Casimir bounds for a Heisenberg magnet on a graph of ten sites and ten bonds

Site i has spin sᵢ and spin vector Sᵢ (ħ = 1). Enclose the lowest eigenvalue E₀ of
  (a) H = 2S₁·S₂ + 2S₂·S₃ + 2S₂·S₄ + 2S₃·S₅ + S₄·S₆ + 2S₅·S₇ + 2S₆·S₇ + 2S₆·S₈ + 2S₇·S₉ + 2S₉·S₁₀, with all spins 1/2
  (b) H = S₁·S₂ + S₂·S₃ + S₂·S₄ + S₃·S₅ + 2S₄·S₆ + S₅·S₇ + S₆·S₇ + 2S₆·S₈ + 2S₇·S₉ + S₉·S₁₀, with all spins 1/2
  (c) H = 3S₁·S₂ + 3S₂·S₃ + 3S₂·S₄ − S₃·S₅ + 3S₄·S₆ + 3S₅·S₇ + S₆·S₇ − S₆·S₈ − S₇·S₉ + 3S₉·S₁₀, with all spins 1/2

Bounds are rounded outwards (lower ones down, upper ones up). Percentages come from the rounded numbers as printed.

(a) Giving each term its own lowest eigenvalue, E₀ ≥ −57/4. Larger blocks can do better, and the addition of angular momenta solves some of them.

If the spins of two groups of sites add up to p ≥ q, the scalar product of their spin vectors is at least −q(p + 1). Allowing stars (a site with some of its neighbours), write H as the sum of the left sides in
  2S₂·(S₁ + S₃ + S₄) ≥ −2·(1/2)·(5/2) = −5/2
  2S₅·(S₃ + S₇) ≥ −2·(1/2)·2 = −2
  S₆·(S₇ + S₈) ≥ −(1/2)·2 = −1
  S₆·(S₄ + S₇ + S₈) ≥ −(1/2)·(5/2) = −5/4
  2S₉·(S₇ + S₁₀) ≥ −2
The shared terms add up: 1 + 1 = 2 for S₆·S₇, S₆·S₈. So E₀ ≥ −35/4 = −8.75.

For an upper bound, take 2a + 3b − 3c + 3d, where a = (1,2)(3,5)(4,7)(6,8)(9,10), b = (1,10)(2,4)(3,5)(6,8)(7,9), c = (1,8)(2,4)(3,5)(6,7)(9,10), d = (1,3)(2,4)(5,7)(6,8)(9,10) are products of singlets (↑↓ − ↓↑)/√2. Between two of them, Sᵢ·Sⱼ is −3/4 or 3/4 times the overlap if their bonds link i to j in an odd or even number of steps, and otherwise 0. So
  ⟨a|H|a⟩ = (3/4)(−2 − 2 − 2 − 2) = −6
  ⟨a|b⟩ = 1/4, ⟨a|H|b⟩ = (3/16)(−2 − 2 − 2 − 2 − 2 − 2) = −9/4
  ⟨a|c⟩ = −1/4, ⟨a|H|c⟩ = (−3/16)(−2 − 2 − 2 + 1 − 2 − 2 − 2) = 33/16
  ⟨a|d⟩ = 1/4, ⟨a|H|d⟩ = (3/16)(−2 + 2 − 2 − 2 − 2 − 2 − 2) = −15/8
  ⟨b|H|b⟩ = (3/4)(−2 − 2 − 2 − 2) = −6
  ⟨b|c⟩ = −1/4, ⟨b|H|c⟩ = (−3/16)(−2 − 2 − 2 − 2 − 2 − 2) = 9/4
  ⟨b|d⟩ = 1/4, ⟨b|H|d⟩ = (3/16)(−2 − 2 − 2 − 2 − 2 − 2) = −9/4
  ⟨c|H|c⟩ = (3/4)(−2 − 2 − 2 − 2) = −6
  ⟨c|d⟩ = −1/4, ⟨c|H|d⟩ = (−3/16)(−2 − 2 − 2 − 2 − 2 − 2) = 9/4
  ⟨d|H|d⟩ = (3/4)(−2 − 2 − 2 − 2) = −6
and ⟨H⟩ = [4·(−6) + 12·(−9/4) − 12·(33/16) + 12·(−15/8) + 9·(−6) − 18·(9/4) + 18·(−9/4) + 9·(−6) − 18·(9/4) + 9·(−6)]/[4 + 12·(1/4) − 12·(−1/4) + 12·(1/4) + 9 − 18·(−1/4) + 18·(1/4) + 9 − 18·(−1/4) + 9] = −1527/214 ≤ −7.1355.

Hence −8.75 ≤ E₀ ≤ −7.1355, a gap of 23% of the trial energy's depth below the spectrum's mean (at 0). Numerically (uncertified) E₀ ≈ −8.1137, so the upper bound has 61% of the slack.

(b) Term by term, E₀ ≥ −39/4.

Allowing stars, write H as the sum of the left sides in
  S₇·S₉ ≥ −(1/2)·(3/2) = −3/4
  S₂·(S₁ + S₃ + S₄) ≥ −5/4
  S₅·(S₃ + S₇) ≥ −1
  S₆·(S₄ + S₈) ≥ −1
  S₆·(S₄ + S₇ + S₈) ≥ −5/4
  S₉·(S₇ + S₁₀) ≥ −1
Here 1 + 1 = 2 for S₇·S₉, S₄·S₆, S₆·S₈. So E₀ ≥ −25/4 = −6.25.

For an upper bound, take 3a − 2b + 2c, where a = (1,2)(3,5)(4,6)(7,9)(8,10), b = (1,2)(3,5)(4,10)(6,8)(7,9), c = (1,10)(2,4)(3,5)(6,8)(7,9). So
  ⟨a|H|a⟩ = (3/4)(−1 − 1 − 2 − 2) = −9/2
  ⟨a|b⟩ = −1/2, ⟨a|H|b⟩ = (−3/8)(−1 − 1 − 2 − 2 − 2) = 3
  ⟨a|c⟩ = 1/4, ⟨a|H|c⟩ = (3/16)(−1 − 1 − 1 − 2 − 2 − 2) = −27/16
  ⟨b|H|b⟩ = (3/4)(−1 − 1 − 2 − 2) = −9/2
  ⟨b|c⟩ = −1/2, ⟨b|H|c⟩ = (−3/8)(−1 − 1 − 1 − 2 − 2) = 21/8
  ⟨c|H|c⟩ = (3/4)(−1 − 1 − 2 − 2) = −9/2
and ⟨H⟩ = [9·(−9/2) − 12·3 + 12·(−27/16) + 4·(−9/2) − 8·(21/8) + 4·(−9/2)]/[9 − 12·(−1/2) + 12·(1/4) + 4 − 8·(−1/2) + 4] = −41/8 = −5.125.

Hence −6.25 ≤ E₀ ≤ −5.125, a gap of 22% of the trial energy's depth below the spectrum's mean (at 0). Numerically E₀ ≈ −5.5968, so the lower bound has 58% of the slack.

(c) Term by term, E₀ ≥ −15.

Allowing stars, write H as the sum of the left sides in
  −S₃·S₅ ≥ −1/4
  −S₆·S₈ ≥ −1/4
  −S₇·S₉ ≥ −1/4
  2S₄·S₆ ≥ −2·(1/2)·(3/2) = −3/2
  3S₅·S₇ ≥ −3·(1/2)·(3/2) = −9/4
  3S₉·S₁₀ ≥ −9/4
  3S₂·(S₁ + S₃ + S₄) ≥ −3·(1/2)·(5/2) = −15/4
  S₆·(S₄ + S₇) ≥ −1
Here 2 + 1 = 3 for S₄·S₆. So E₀ ≥ −23/2 = −11.5.

For an upper bound, take −a + 2b + c − d, where a = (1,2)(3,6)(4,8)(5,7)(9,10), b = (1,8)(2,3)(4,6)(5,7)(9,10), c = (1,6)(2,4)(3,8)(5,7)(9,10), d = (1,2)(3,8)(4,6)(5,7)(9,10). So
  ⟨a|H|a⟩ = (3/4)(−3 − 3 − 3) = −27/4
  ⟨a|b⟩ = −1/4, ⟨a|H|b⟩ = (−3/16)(−3 − 3 − 3 − 3 − 3 − 1 − 3) = 57/16
  ⟨a|c⟩ = −1/4, ⟨a|H|c⟩ = (−3/16)(−3 − 3 − 3 − 3 − 3 − 1 − 3) = 57/16
  ⟨a|d⟩ = 1/2, ⟨a|H|d⟩ = (3/8)(−3 − 3 − 3 − 1 − 3) = −39/8
  ⟨b|H|b⟩ = (3/4)(−3 − 3 − 3 − 3) = −9
  ⟨b|c⟩ = 1/4, ⟨b|H|c⟩ = (3/16)(−3 − 3 − 3 − 3 − 3 − 1 − 3) = −57/16
  ⟨b|d⟩ = −1/2, ⟨b|H|d⟩ = (−3/8)(−3 − 3 − 3 − 3 − 3) = 45/8
  ⟨c|H|c⟩ = (3/4)(−3 − 3 − 3) = −27/4
  ⟨c|d⟩ = −1/2, ⟨c|H|d⟩ = (−3/8)(−3 − 3 − 3 − 3 − 3) = 45/8
  ⟨d|H|d⟩ = (3/4)(−3 − 3 − 3 − 3) = −9
and ⟨H⟩ = [−27/4 − 4·(57/16) − 2·(57/16) + 2·(−39/8) + 4·(−9) + 4·(−57/16) − 4·(45/8) − 27/4 − 2·(45/8) − 9]/[1 − 4·(−1/4) − 2·(−1/4) + 2·(1/2) + 4 + 4·(1/4) − 4·(−1/2) + 1 − 2·(−1/2) + 1] = −367/36 ≤ −10.1944.

Hence −11.5 ≤ E₀ ≤ −10.1944, a gap of 13% of the trial energy's depth below the spectrum's mean (at 0). Numerically E₀ ≈ −10.2835, so the lower bound has 93% of the slack.